Bound states of a waveguide junction with four leads

· · · A · · ·
· · B C · · ·
← D E F G · ·
· H I · J · ↑
← K L M N O P
· ↓ · Q · R ·

The lettered columns are 3, 3, 4, 5, 3 and 3 wide, and the rows, from the top, 4, 3, 5, 4, 4 and 5 high. Each arrow continues its row or column to infinity. With hard walls, bound the eigenvalues λₙ of −∇² below the continuum.

Bounds are rounded outwards (lower ones down, upper ones up). Gaps and binding energies come from the printed numbers.

The leads are 3, 4 and 5 wide, so the continuum's edge is π²/25 = 0.3947842. Hersch's method gives each shared border its own number p, and adds p∫ψ² over that border to the energy on one side and −p∫ψ² on the other, which changes nothing in total. Each piece then separates into intervals with these Robin coefficients at their ends (∞ at walls), and λ₁ is at least the lowest piece's level. The table gives each interval's two coefficients and its ground state, with rounded constants and coordinates measured within the piece, and adds up the exact levels, each rounded down.

piece | x ends: ground state | y ends: ground state | level ≥
A | (∞, ∞): sin(πx/4) | (−0.66, ∞): sinh(0.653(4−y)) | 0.616 − 0.427 = 0.189
B | (∞, −0.14): sin(0.415x) | (−0.32, ∞): sin(0.115(3−y)) | 0.172 + 0.013 = 0.185
C | (0.14, ∞): sin(0.466(4−x)) | (−0.26, 0.66): sinh(0.166(3−y) + 0.26) | 0.216 − 0.028 = 0.188
D | (0.46, −0.18): sin(0.0907x + 0.19) | (0.25, ∞): sin(0.421(5−y)) | 0.008 + 0.177 = 0.185
E | (0.18, 0.11): cos(0.299x − 0.54) | (0.29, 0.32): cos(0.310y − 0.75) | 0.089 + 0.096 = 0.185
F | (−0.11, 0.24): sin(0.0721(4−x) + 0.29) | (∞, 0.26): sin(0.424y) | 0.005 + 0.179 = 0.184
G | (−0.24, ∞): sinh(0.158(5−x)) | (0.43, ∞): sin(0.464(5−y)) | −0.025 + 0.215 = 0.190
H | (∞, −0.02): sin(0.511x) | (0.12, −0.25): cosh(0.273y + 0.47) | 0.260 − 0.075 = 0.185
I | (0.02, ∞): sin(0.536(3−x)) | (0.07, −0.29): cosh(0.320y + 0.22) | 0.287 − 0.103 = 0.184
J | (∞, ∞): sin(πx/5) | (0.05, −0.43): cosh(0.449y + 0.11) | 0.394 − 0.202 = 0.192
K | (0.66, 0.04): sin(0.383x + 0.53) | (0.95, −0.12): sin(0.208y + 0.22) | 0.146 + 0.043 = 0.189
L | (−0.04, 0.38): cos(0.269x + 0.15) | (∞, −0.07): sin(0.342y) | 0.072 + 0.117 = 0.189
M | (−0.38, −0.03): cosh(0.414(4−x) − 0.073) | (0.65, ∞): sin(0.599(4−y)) | −0.172 + 0.359 = 0.187
N | (0.03, 0.47): sin(0.243(5−x) + 0.48) | (∞, −0.05): sin(0.358y) | 0.059 + 0.128 = 0.187
O | (−0.47, 0.53): sinh(0.466(3−x) + 1.4) | (0.95, ∞): sin(0.638(4−y)) | −0.218 + 0.406 = 0.188
P | (−0.53, ∞): sinh(0.471(3−x)) | (∞, 0.95): sin(0.638y) | −0.222 + 0.406 = 0.184
Q | (∞, ∞): sin(πx/4) | (∞, −0.65): sinh(0.648y) | 0.616 − 0.420 = 0.196
R | (∞, ∞): sin(πx/3) | (∞, −0.95): sinh(0.950y) | 1.096 − 0.903 = 0.193

The lead at K, with p = −0.66, has π²/16 − 0.66² ≥ 0.181, the leads at K and P, with p = −0.95, have π²/9 − 0.95² ≥ 0.194 and the lead at D, with p = −0.46, has π²/25 − 0.46² ≥ 0.183. So λ₁ ≥ 0.181.

Cutting off a lead 1.5 widths down with a Robin wall of coefficient κ leaves a tail that costs at least its threshold minus κ². So λₙ is at least the smaller of that and the cut region's n-th level, which finite elements bound by Lehmann–Goerisch. The same functions, with tails that decay at the rate κ, give upper bounds. Binding is the edge minus the upper bound.

n | widest lead's κ | lower | upper | binding/edge | gap/binding
1 | 0.4185 | 0.219587 | 0.219593 | 44.4% | 0.0034%
2 | 0.3008 | 0.304242 | 0.304256 | 22.9% | 0.015%
3 | 0.1945 | 0.356900 | 0.356935 | 9.59% | 0.092%
4 | 0.04655 | 0.392591 | 0.392614 | 0.55% | 1.1%

Neumann cuts at the arrows' tails (Robin ones in narrower leads) leave level 5 at or above 0.4473, so exactly four levels lie below the edge. The maps give the trial probabilities in percent (uncertified), with the sign of ψ, or ± where both signs matter.

n = 1, with 2% in the leads:
 ·  · <1  ·  ·  ·
 ·  4  6  ·  ·  ·
15 33 23  2  ·  ·
 6  7  · <1  ·  ·
 1  1 <1 <1 <1 <1
 ·  · <1  · <1  ·

n = 2, with 2% in the leads:
  ·   ·  <1   ·   ·   ·
  ·  +2  +6   ·   ·   ·
 −4  ±4 +17  +6   ·   ·
−15 −14   ·  +1   ·   ·
−15 −13  −1  <1  <1  <1
  ·   ·  <1   ·  <1   ·

n = 3, with 5% in the leads:
  ·   ·  <1   ·   ·   ·
  ·  <1  <1   ·   ·   ·
 −7  −4  +4 +19   ·   ·
 ±2  ±2   · +19   ·   ·
 +7  +7  +6 +16  +1  <1
  ·   ·  +1   ·  <1   ·

n = 4, with 36% in the leads:
  ·   ·  <1   ·   ·   ·
  ·  −1  −3   ·   ·   ·
+10  ±2  −4  +1   ·   ·
 ±2  ±1   · +11   ·   ·
 −6  −4  +1 +16  +2  <1
  ·   ·  <1   ·  <1   ·